Certifying the spin gap of a C₁₂H₁₂ non-Kekulé diradical with one heptagon in the Hubbard model

The molecule is C₁₂H₁₂, with the SMILES [CH2]C(=C)C=C1C=CC=CC=C1[CH2]. Its 12 carbons, numbered in that order, have one π orbital each, and the 12 bonds are 1–2–3, 4–5–…–12, 2–4 and 5–11. The Hamiltonian is H = −t Σ hᵢⱼ + U Σ nᵢ↑nᵢ↓, where hᵢⱼ = Σσ (c†ᵢσ cⱼσ + h.c.) hops along a bond. Here t = 1 and U = 2, so energies are in units of t.

For 12 π electrons in this finite lattice model, E(S) is the lowest energy with total spin S. Which spin lies lowest, and by how much?

Bounds are rounded outwards (lower ones down, upper ones up). Gaps and ratios come from the rounded numbers.

The Hückel levels are −2.236, −1.772, −1.441, −1.282, −0.418, 0 (twice), 0.682, 0.794, 1.656, 1.837 and 2.180, so 12 free electrons leave an open shell, with two in the two orbitals at 0. That level is spanned by |1⟩ − |3⟩ and |1⟩ − |4⟩ + |6⟩ − |8⟩ + |10⟩ − |12⟩. The odd ring on atoms 5, 6, 7, 8, 9, 10 and 11 puts the graph outside Lieb's theorem. The table has the first four of the seven possible spins.

S | multiplets | free electrons | E(S) ≤ (Lanczos vector)
0 | 226,512 | −14.30 | −9.490
1 | 382,239 | −14.30 | −9.556
2 | 196,625 | −13.20 | −8.829
3 | 44,044 | −11.12 | −7.422

The trial states suggest Δ = E(0) − E(1) ≈ 0.066, but a positive lower bound on Δ needs a lower bound on E(0) above −9.556. We minimize ⟨H⟩ over moments for which ⟨A†B⟩ is a positive semidefinite matrix, and verify the dual solution in interval arithmetic. The sector enters as ⟨A†Z⟩ = 0 for Z = Σnᵢ − 12 and the total Sᶻ − S and S⁺, which annihilate a multiplet's top state. Moments are averaged over the symmetry (1↔3). Rung 0 draws A and B from 1, cᵢσ, nᵢ, nᵢ↑nᵢ↓, cᵢ↑cᵢ↓ and the spins Sᵢ, and each later rung adds a family, all together with adjoints, spin-rotated images and i ↔ j.

rung | added | moments | seconds | E(0) ≥ | E(1) ≥ | Δ ≥ | Δ ≤
0 | – | 413 and 758 | 0.8 | −14.280 | −14.279 | −4.724 | 4.789
1 | nᵢ↓cᵢ↑ on the 12 atoms | 580 and 1092 | 1.2 | −10.336 | −10.121 | −0.780 | 0.631
2 | Sᶻᵢcⱼ↑ + S⁻ᵢcⱼ↓ on the 12 bonds | 1190 and 2352 | 8.8 | −9.907 | −9.814 | −0.351 | 0.324
3 | c†ⱼ↓cᵢ↑cᵢ↓ on the 12 bonds | 2136 and 4297 | 37 | −9.897 | −9.801 | −0.341 | 0.311

No rung proves Δ > 0: the last leaves 0.407 between the bounds on E(0), which is 6.2 times the expected gap. The differences of each rung's two lower bounds, −0.215, −0.093 and −0.096 from rung 1 on, are only estimates, and rungs 1, 2 and 3 have the sign opposite to the trial states'.

Fixing Sᶻ = 0 alone could never prove this order, since the triplet has such a component too. At rung 1 the bound with no condition on the spin is −10.336, against −10.336 for S = 0.

Some uncertified moments at rung 3, beside the symmetry-averaged trial states', are:

moment | S = 0, optimum | S = 0, trial | S = 1, optimum | S = 1, trial
⟨Sᶻ₁⟩ | 0.000 | 0.000 | 0.296 | 0.317
⟨Sᶻ₂⟩ | 0.000 | 0.000 | −0.057 | −0.075
⟨Sᶻ₄⟩ | 0.000 | 0.000 | 0.111 | 0.135
⟨Sᶻ₅⟩ | 0.000 | 0.000 | −0.011 | −0.053
⟨Sᶻ₆⟩ | 0.000 | 0.000 | 0.098 | 0.144
⟨Sᶻ₇⟩ | 0.000 | 0.000 | −0.012 | −0.063
⟨Sᶻ₈⟩ | 0.000 | 0.000 | 0.096 | 0.141
⟨Sᶻ₉⟩ | 0.000 | 0.000 | −0.012 | −0.053
⟨h₁₂⟩ | 1.137 | 1.196 | 1.134 | 1.159
⟨h₂₄⟩ | 0.922 | 0.762 | 0.935 | 0.870
⟨h₄₅⟩ | 1.246 | 1.412 | 1.204 | 1.279
⟨h₅₆⟩ | 1.014 | 0.829 | 1.033 | 1.022
⟨h₅,₁₁⟩ | 0.760 | 0.735 | 0.763 | 0.693
⟨h₆₇⟩ | 1.249 | 1.401 | 1.228 | 1.226
⟨h₇₈⟩ | 1.170 | 1.024 | 1.175 | 1.204
⟨h₈₉⟩ | 1.154 | 1.232 | 1.143 | 1.092
electrons per orbital at −0.418 | 1.780 | 1.794 | 1.719 | 1.833
electrons per orbital at 0.000 | 1.013 | 1.007 | 1.014 | 1.001
electrons per orbital at 0.682 | 0.148 | 0.147 | 0.191 | 0.129
electrons per orbital at 0.794 | 0.122 | 0.128 | 0.154 | 0.115

For other values of U the first rungs give these lower bounds on Δ.

U | E(1) ≤ | E(0) ≤ | difference | rung 1 | rung 2
1 | −11.703 | −11.647 | 0.056 | −0.369 | −0.164
4 | −6.556 | −6.502 | 0.054 | −1.304 | −0.571
8 | −3.753 | −3.721 | 0.032 | −1.339 | −0.530
16 | −1.956 | −1.939 | 0.017 | −0.898 | −0.315